The order of the low levels of HeH₄⁴⁺ (fan of three triangles, R = 2 bohr)

Two electrons move in the continuum around fixed nuclei: H(1), H(2), H(3) and H(4) follow each other at steps of 60° on a circle of radius R about He, where R = 2. In atomic units Ĥ = h₁ + h₂ + 1/r₁₂, with h = −∇²/2 − 2/r_He − 1/r_H(1) − 1/r_H(2) − 1/r_H(3) − 1/r_H(4). Energies omit the nuclear repulsion, 3·1/2 + 4·2/2 + 2·1/3.464 + 1/4 ≈ 6.327. The point group is C2v, with He at (0, 0, −0.58), H(1) at (0, 2.00, −0.58) and H(2) at (0, 1.00, 1.15) and the others placed by symmetry. Levels are numbered 1¹A₁, 2¹A₁, … in each sector. How much of their order can be proved?

Bounds are rounded outwards (lower ones down, upper ones up). Gaps come from the printed numbers.

The states of h below −0.84 are counted by the eigenvalues above 1 of its Birman–Schwinger kernel. Expanding that in 1925 Sturmians, with a bound on the rest, shows that eigenvalue number 29 is at most 0.976, so there are only 28: 12×a₁ + 7×b₂ + 6×b₁ + 3×a₂. Gaussian orbitals |i⟩ approximate those, and b₁ + 2×a₁ + 2×b₂ more allow for correlation. Bounds on their residuals prove h ≥ Σ eᵢ|i⟩⟨i| − 0.84(1 − P), where P projects on all 33. These are the main ones used below, with their radius about the centre of charge, their mean inverse distance from each kind of centre (which shows where they sit) and their e:

orbital | √⟨r²⟩ | ⟨1/r_He⟩ | ⟨1/r_H(1)⟩ | ⟨1/r_H(2)⟩ | e
1a₁ | 1.00 | 1.94 | 0.50 | 0.53 | −4.035
2a₁ | 1.66 | 0.76 | 0.42 | 0.87 | −2.769
1b₂ | 1.86 | 0.62 | 0.64 | 0.61 | −2.703
3a₁ | 2.24 | 0.61 | 0.74 | 0.43 | −2.260
1b₁ | 1.9 | 0.67 | 0.42 | 0.48 | −2.156
2b₂ | 2.2 | 0.49 | 0.53 | 0.73 | −2.004
4a₁ | 2.4 | 0.59 | 0.42 | 0.44 | −1.752
1a₂ | 2.6 | 0.45 | 0.42 | 0.41 | −1.574
5a₁ | 2.5 | 0.55 | 0.36 | 0.45 | −1.548

Without repulsion a configuration has its bare energy, the sum of its e. A state with an electron outside P is only known to lie above −4.035 − 0.84 = −4.875, a ceiling on every bound from these orbitals. Bazley's projection restores part of the repulsion: by Cauchy–Schwarz, 1/r₁₂ is at least the operator that is (Q r₁₂ Q)⁻¹ on a set Q of configurations and 0 elsewhere, so that replacement lowers every level. Here Q holds all 1089 products, and the true Ĥ in the same space gives upper bounds (62 s). Each gap is relative to the level's distance below the one-electron ion at −4.032.

level | leading configuration (uncertified) | its bare energy | lower | upper | gap
1¹A₁ | (1a₁)² 91% | −4.035 − 4.035 = −8.070 | −7.082 | −7.007 | 2.5%
1³A₁ | 1a₁ 2a₁ 98% | −4.035 − 2.769 = −6.804 | −6.288 | −6.271 | 0.76%
1³B₂ | 1a₁ 1b₂ 98% | −4.035 − 2.703 = −6.738 | −6.227 | −6.210 | 0.78%
1¹B₂ | 1a₁ 1b₂ 96% | −4.035 − 2.703 = −6.738 | −6.152 | −6.119 | 1.6%
2¹A₁ | 1a₁ 2a₁ 87% | −4.035 − 2.769 = −6.804 | −6.140 | −6.079 | 3.0%
2³A₁ | 1a₁ 3a₁ 98% | −4.035 − 2.260 = −6.295 | −5.827 | −5.803 | 1.4%
3¹A₁ | 1a₁ 3a₁ 90% | −4.035 − 2.260 = −6.295 | −5.775 | −5.726 | 2.9%
1³B₁ | 1a₁ 1b₁ 96% | −4.035 − 2.156 = −6.191 | −5.661 | −5.645 | 0.99%
1¹B₁ | 1a₁ 1b₁ 92% | −4.035 − 2.156 = −6.191 | −5.599 | −5.568 | 2.0%
2³B₂ | 1a₁ 2b₂ 98% | −4.035 − 2.004 = −6.039 | −5.589 | −5.566 | 1.5%
2¹B₂ | 1a₁ 2b₂ 96% | −4.035 − 2.004 = −6.039 | −5.582 | −5.556 | 1.7%
3³A₁ | 1a₁ 4a₁ 93% | −4.035 − 1.752 = −5.787 | −5.329 | −5.309 | 1.6%
4¹A₁ | 1a₁ 4a₁ 84% | −4.035 − 1.752 = −5.787 | −5.296 | −5.264 | 2.6%
1³A₂ | 1a₁ 1a₂ 96% | −4.035 − 1.574 = −5.609 | −5.211 | −5.187 | 2.1%
1¹A₂ | 1a₁ 1a₂ 95% | −4.035 − 1.574 = −5.609 | −5.208 | −5.182 | 2.3%
4³A₁ | 1a₁ 5a₁ 89% | −4.035 − 1.548 = −5.583 | −5.166 | −5.148 | 1.6%

The same calculation puts every other level at −5.146 or above, so exactly 8·1 + 8·3 = 32 states lie lower, counting each level's spin and spatial degeneracy. The proved order is 1¹A₁ < 1³A₁ < 1³B₂ < {1¹B₂, 2¹A₁} < 2³A₁ < 3¹A₁ < 1³B₁ < {1¹B₁, 2³B₂, 2¹B₂} < 3³A₁ < 4¹A₁ < {1³A₂, 1¹A₂} < 4³A₁, with overlapping enclosures in braces. Repulsion puts 1³B₂ below 2¹A₁, although 1a₁ 1b₂ starts 0.066 above 1a₁ 2a₁.

Separate Temple–Lehmann bounds with correlated Gaussians narrow 1¹A₁ to [−7.0156669, −7.0156176], 1³A₁ to [−6.273633, −6.273441], 1³B₂ to [−6.212161, −6.212011], 2¹A₁ to [−6.0913, −6.0882] and 3¹A₁ to [−5.7412, −5.7357]. That sharpens the order to 1¹A₁ < 1³A₁ < 1³B₂ < 1¹B₂ < 2¹A₁ < 2³A₁ < 3¹A₁ < 1³B₁ < {1¹B₁, 2³B₂, 2¹B₂} < 3³A₁ < 4¹A₁ < {1³A₂, 1¹A₂} < 4³A₁.

Where one configuration makes up at least half of both a triplet and a singlet of the same symmetry, the best of these enclosures test Hund's rule. The means are those of the pure configuration in each spin:

configuration | levels | ⟨r₁₂⟩ | ⟨1/r₁₂⟩ | singlet − triplet | lower level
1a₁ 2a₁ | 1³A₁, 2¹A₁ | 2.08, 1.83 | 0.546, 0.753 | [0.182141, 0.185433] | triplet
1a₁ 1b₂ | 1³B₂, 1¹B₂ | 2.10, 1.86 | 0.545, 0.671 | [0.060011, 0.093161] | triplet
1a₁ 3a₁ | 2³A₁, 3¹A₁ | 2.25, 2.18 | 0.503, 0.598 | [0.0618, 0.0913] | triplet
1a₁ 1b₁ | 1³B₁, 1¹B₁ | 2.03, 1.83 | 0.576, 0.704 | [0.046, 0.093] | triplet
1a₁ 2b₂ | 2³B₂, 2¹B₂ | 2.34, 2.32 | 0.482, 0.511 | [−0.016, 0.033] | undecided
1a₁ 4a₁ | 3³A₁, 4¹A₁ | 2.35, 2.28 | 0.506, 0.588 | [0.013, 0.065] | triplet
1a₁ 1a₂ | 1³A₂, 1¹A₂ | 2.61, 2.60 | 0.439, 0.454 | [−0.021, 0.029] | undecided